Building a superpotential for the Hellmann pseudopotential in two dimensions, one function at a time

In the continuum in two dimensions, H = −½∇² + V(r) in atomic units, with V(r) = −1/r + 2e^(−2r)/r. Bound the lowest level E with m = 0 and with |m| = 2 by factorizing H. Errors are relative to the binding energy.

Bounds are rounded outwards (lower ones down, upper ones up). Errors come from the printed numbers, unless stated otherwise.

For m = 0 and any φ(r), let A = d/dr − 1/(2r) + φ. On reduced radial functions H = ½A†A + L, where L = V + ½(φ′ + φ/r − φ²), so E ≥ inf L (Barta), as A†A ≥ 0. If the solution of Au = 0 has a finite norm and energy, it gives the upper bound ⟨L⟩. Maximizing inf L is a convex problem. Of 26 candidate terms, each step adds the one that does best and can be rounded and proved in interval arithmetic, with near ties going to the shorter formula. A few of the others, picked by rank, are compared with it, using unrounded and uncertified optima. The tables give each step's bounds, L at a few radii, and the time to round and prove the lower bound. Errors are measured from the middle of the node count's interval.

1. Alone, r/√(4 + r²) leaves an error of 27%. Using r e^(−0.04r²) instead would make it 1.1 times as large, and using r e^(−0.2r) instead would make it 1.1 times as large. With φ = 0.9r/√(4 + r²), L = −1/r + 0.9/√(4 + r²) − 0.405r²/(4 + r²) − 0.45r²/(4 + r²)^(3/2) + 2e^(−2r)/r ≥ −0.455, tightest at r ≈ 1.2. Here u = √r exp(−0.9√(4 + r²)).
2. Adding e^(−2r) removes 79% of the error. That gain would be 43% as large with 1/(0.5 + r), 30% with a constant and 1.9% with 1/√r. With φ = 0.67r/√(4 + r²) − 1.76e^(−2r), L = −1/r + 0.67/√(4 + r²) − 0.22445r²/(4 + r²) − 0.335r²/(4 + r²)^(3/2) + 1.12e^(−2r)/r + 1.76e^(−2r) + 1.1792r e^(−2r)/√(4 + r²) − 1.5488e^(−4r) ≥ −0.378, tightest at r ≈ 1.9. Here u = √r exp(−0.67√(4 + r²) − 0.88e^(−2r)).
3. Adding r/(25 + r²) removes 79% of the error. That gain would be 94% as large with r e^(−0.25r²), 86% with 1/(0.5 + r) and under 1% with 1/√r. With φ = 0.2r/√(4 + r²) − 1.685e^(−2r) + 4.82r/(25 + r²), φ′ = 0.8/(4 + r²)^(3/2) + 3.37e^(−2r) − 4.82(5 + r)(r − 5)/(25 + r²)² and L ≥ −0.362, tightest at r ≈ 0.39, 1.5 and 3.7.

A validated node count gives −0.357665 < E < −0.357664.
step | lower | error | upper | error | L(0.3) | L(1) | L(1.9) | L(3.2) | L(6) | time
1 | −0.455 | 27% | −0.266 | 26% | 0.757 | −0.448 | −0.446 | −0.450 | −0.453 | 20 ms
2 | −0.378 | 5.7% | −0.35714 | 0.15% | −0.366 | −0.342 | −0.378 | −0.355 | −0.310 | 20 ms
3 | −0.362 | 1.2% | −0.35752 | 0.040% | −0.3525 | −0.3577 | −0.3607 | −0.3608 | −0.3372 | 50 ms

Refitting without one term multiplies the final unrounded error by 2.9 (r/√(4 + r²)), 23 (e^(−2r)) and 4.8 (r/(25 + r²)). At step 3 the dual optimum (uncertified), the lowest-energy distribution that these terms can't rule out, puts probabilities 0.068, 0.621 and 0.311 at r ≈ 0.389, 1.52 and 3.65. Its ⟨r⟩ ≈ 2.11 and ⟨V⟩ ≈ −0.469 compare with the true 2.12 and −0.465.

For |m| = 2, L = V + ½(φ′ + 5φ/r − φ²).

1. Alone, a constant leaves an error of 0.69%. Using 1/(20 + r) instead would make it 15 times as large, and using e^(−0.05r) instead would make it 19 times as large. With φ = 0.4, L = 2e^(−2r)/r − 0.08 ≥ −0.08, tightest at r = ∞. Here u = r^(5/2) exp(−0.4r).
2. Adding e^(−0.5r) removes 18% of the error. That gain would be 73% as large with r/√(4 + r²). With φ = 0.3995 − 0.02e^(−0.5r), L = −0.00125/r − 0.079800125 − 0.05e^(−0.5r)/r + 0.01299e^(−0.5r) − 0.0002e^(−r) + 2e^(−2r)/r ≥ −0.0799, tightest at r ≈ 3.8 and 13. Here u = r^(5/2) exp(−0.3995r − 0.04e^(−0.5r)).
3. Adding r e^(−0.25r²) removes 42% of the error. That gain would be 51% as large with r e^(−0.5r). With φ = 0.3985 − 0.027e^(−0.5r) − 0.01r e^(−0.25r²), L = −0.00375/r − 0.079401125 − 0.0675e^(−0.5r)/r + 0.0175095e^(−0.5r) − 0.0003645e^(−r) − 0.03e^(−0.25r²) + 0.003985r e^(−0.25r²) + 0.0025r²e^(−0.25r²) + 2e^(−2r)/r − 0.00027r e^(−0.25r(2 + r)) − 0.00005r²e^(−0.5r²) ≥ −0.07971, tightest at r ≈ 2.9 and 5.3.

A validated node count gives −0.0794492 < E < −0.0794491.
step | lower | error | upper | error | L(2) | L(4.5) | L(7.2) | L(11) | L(20) | time
1 | −0.08 | 0.69% | −0.079390 | 0.074% | −0.06168 | −0.07995 | −0.08000 | −0.08000 | −0.08000 | 4 ms
2 | −0.0799 | 0.57% | −0.079410 | 0.049% | −0.06655 | −0.07983 | −0.07981 | −0.07988 | −0.07986 | 20 ms
3 | −0.07971 | 0.33% | −0.079426 | 0.029% | −0.07351 | −0.07968 | −0.07970 | −0.07970 | −0.07959 | 40 ms

At step 2 the dual optimum (uncertified), the lowest-energy distribution that these terms can't rule out, puts probabilities 0.439 and 0.561 at r ≈ 3.82 and 12.6. Its ⟨r⟩ ≈ 8.75 and ⟨V⟩ ≈ −0.159 compare with the true 7.59 and −0.157.

These factorizations alone put the excitation energy between 0.2778 and 0.2826.